Order of two Bloch levels at Γ in a base-centred orthorhombic lattice with space group Cmcm

A particle in the infinite continuum has H = −∇² + V, with

V = −0.4 C₁ − 0.6 C₂
C₁ = cos x cos y
C₂ = cos x sin y sin z

The coordinates are the phases bᵢ·r of the conventional cell's reciprocal basis, so ∇² = ∂x² + 1.5∂y² + 2∂z², with energies in units of ħ²b₁²/2m. Reciprocal vectors G = (h, j, l) have integer entries with h + j even, and |G|² = h² + 1.5j² + 2l².

At Bloch vector k = (0, 0, 0), sector A is even under (x, y, z) → (−x, y, z) and (−x, y, −z + π), and odd under (x, −y, z + π). Sector B is even under (−x, y, z) and (x, −y, −z), and odd under (x, −y, z + π). Bound their lowest levels, E_A and E_B, and Δ = E_B − E_A.

Bounds are rounded outwards (lower ones down, upper ones up). Percentages, and bounds on Δ for this V, come from the printed numbers.

Term by term V ≥ −(0.4×1 + 0.6×1) = −1, and subdividing the cell proves V ≥ v = −0.722.

Sector A has symmetrized waves of kinetic energy 2, 2.5, 4.5, …, of which nine are needed.

function | kinetic energy t | mean square
f₁ = sin z | 2 | 1/2
f₂ = cos x sin y | 2.5 | 1/4
f₃ = cos x cos y sin z | 4.5 | 1/8
f₄ = cos 2x sin z | 6 | 1/4
f₅ = sin 2y | 6 | 1/2
f₆ = cos 2y sin z | 8 | 1/4
f₇ = cos 2x sin 2y | 10 | 1/4
f₈ = cos x sin y cos 2z | 10.5 | 1/8
f₉ = cos 2x cos 2y sin z | 12 | 1/8

C₁f₁ = f₃
C₂f₁ = (1/2) f₂ − (1/2) f₈
Vf₁ = −0.3 f₂ − 0.4 f₃ + 0.3 f₈
C₁f₂ = (1/4) f₅ + (1/4) f₇
C₂f₂ = (1/4) f₁ + (1/4) f₄ − (1/4) f₆ − (1/4) f₉
Vf₂ = −0.15 f₁ − 0.15 f₄ − 0.1 f₅ + 0.15 f₆ − 0.1 f₇ + 0.15 f₉

So f₁ has energy θ = 2, and squared couplings (after normalization) w₂ = 0.3²/2 = 0.045, w₃ = 0.4²/4 = 0.04 and w₈ = 0.3²/4 = 0.0225. Orthogonal to f₁ and f₂, H ≥ t + v ≥ 4.5 − 0.722 = 3.778. So E = 1.898 is a lower bound if the Schur complement of H − E on f₁ and f₂ is nonnegative. Each other function lowers that by at most the product of its couplings over t + v − E, which leaves 1/2 × [[a, b], [b, c]], with
a = 0.102 − 0.04/1.88 − 0.0225/7.88 ≥ 0.0778
c = 0.301 − 0.02125/3.38 − 0.01125/5.38 − 0.005/7.38 − 0.005625/9.38 ≥ 0.2913
b = −0.15
As a > 0 and ac ≥ b², E_A ≥ 1.898. From above, f₁ + u f₂ has energy (2 − 0.3 u + 1.25 u²)/(1 + 0.5 u²), and u = 0.52 gives E_A ≤ 1.923.

Sector B starts at t = 2, 4.5, 6, …, of which eight are needed.

function | t | mean square
g₁ = cos z | 2 | 1/2
g₂ = cos x cos y cos z | 4.5 | 1/8
g₃ = cos 2x cos z | 6 | 1/4
g₄ = cos 2y cos z | 8 | 1/4
g₅ = cos x sin y sin 2z | 10.5 | 1/8
g₆ = cos 2x cos 2y cos z | 12 | 1/8
g₇ = sin 2y sin 2z | 14 | 1/4
g₈ = cos 2x sin 2y sin 2z | 18 | 1/8

C₁g₁ = g₂
C₂g₁ = (1/2) g₅
Vg₁ = −0.4 g₂ − 0.3 g₅
C₁g₂ = (1/4) g₁ + (1/4) g₃ + (1/4) g₄ + (1/4) g₆
C₂g₂ = (1/8) g₇ + (1/8) g₈
Vg₂ = −0.1 g₁ − 0.1 g₃ − 0.1 g₄ − 0.1 g₆ − 0.075 g₇ − 0.075 g₈

Here θ = 2, and w₂ = 0.4²/4 = 0.04 and w₅ = 0.3²/4 = 0.0225. Keeping g₁ and g₂, with E = 1.9811 below 6 − 0.722:
a = 0.0189 − 0.0225/7.7969 ≥ 0.01601
c = 0.629725 − 0.005/3.2969 − 0.005/5.2969 − 0.0025/9.2969 − 0.0028125/11.2969 − (9/6400)/15.2969 ≥ 0.62665
b = −0.1
As a > 0 and ac ≥ b², E_B ≥ 1.9811. From above, g₁ + u g₂ has energy (2 − 0.2 u + 1.125 u²)/(1 + 0.25 u²), and u = 0.16 gives E_B ≤ 1.9842.

So far 0.0581 ≤ Δ ≤ 0.0862, which already puts A lower. Now let P project on a sector's n functions of least kinetic energy, listed above or not. Ritz's upper bound ignores the rest. Schur's lower bound keeps the couplings to them, but lowers V to −0.722 among them. Aronszajn's lowers W = V + 0.722 ≥ 0 to WP(PWP)⁻¹PW, and also bounds the second level, which Temple's inequality needs.

sector | n | Ritz (upper) | Schur | Aronszajn | Temple | (upper − best lower)/splitting | time
A | 1 | 2.00 | 1.64 | 1.69 | 1.11 | 399% | 5 ms
A | 3 | 1.9085 | 1.9031 | 1.9033 | 1.8603 | 6.7% | 5 ms
A | 7 | 1.9063 | 1.9035 | 1.9035 | 1.8735 | 3.6% | 5 ms
A | 17 | 1.90374944 | 1.90374876 | 1.90374876 | 1.90372949 | 0.00088% | 5 ms
B | 1 | 2.000 | 1.974 | 1.975 | 1.966 | 32% | 4 ms
B | 3 | 1.9841 | 1.9811 | 1.9811 | 1.9750 | 3.9% | 4 ms
B | 7 | 1.981415 | 1.981399 | 1.981399 | 1.981337 | 0.021% | 4 ms
B | 16 | 1.98140065 | 1.98140040 | 1.98140041 | 1.98139855 | 0.00031% | 5 ms

Hence 0.07765097 ≤ Δ ≤ 0.07765189, and A is lower. Among all the levels at this k (uncertified), E_A is band 2 and E_B is band 3.

First-order perturbation theory gives Δ = 0, missing the splitting. Second order gives 2 − 0.045/0.5 − 0.04/2.5 − 0.0225/8.5 ≈ 1.891353 for A, which is provably too low, by about 16% of |Δ|. For B it gives 2 − 0.04/2.5 − 0.0225/8.5 ≈ 1.981353, which is provably too low, by about 0.061% of |Δ|.

With λV in place of V, the two unrounded second-order sums predict Δ ≈ 0.09 λ².

λ | predicted | certified Δ
−1 | 0.0900 | [0.0776, 0.0777]
0.25 | 0.00563 | [0.00556, 0.00557]
0.5 | 0.0225 | [0.0215, 0.0216]
1 | 0.0900 | [0.0776, 0.0777]
2 | 0.360 | [0.240, 0.241]
4 | 1.44 | [0.616, 0.617]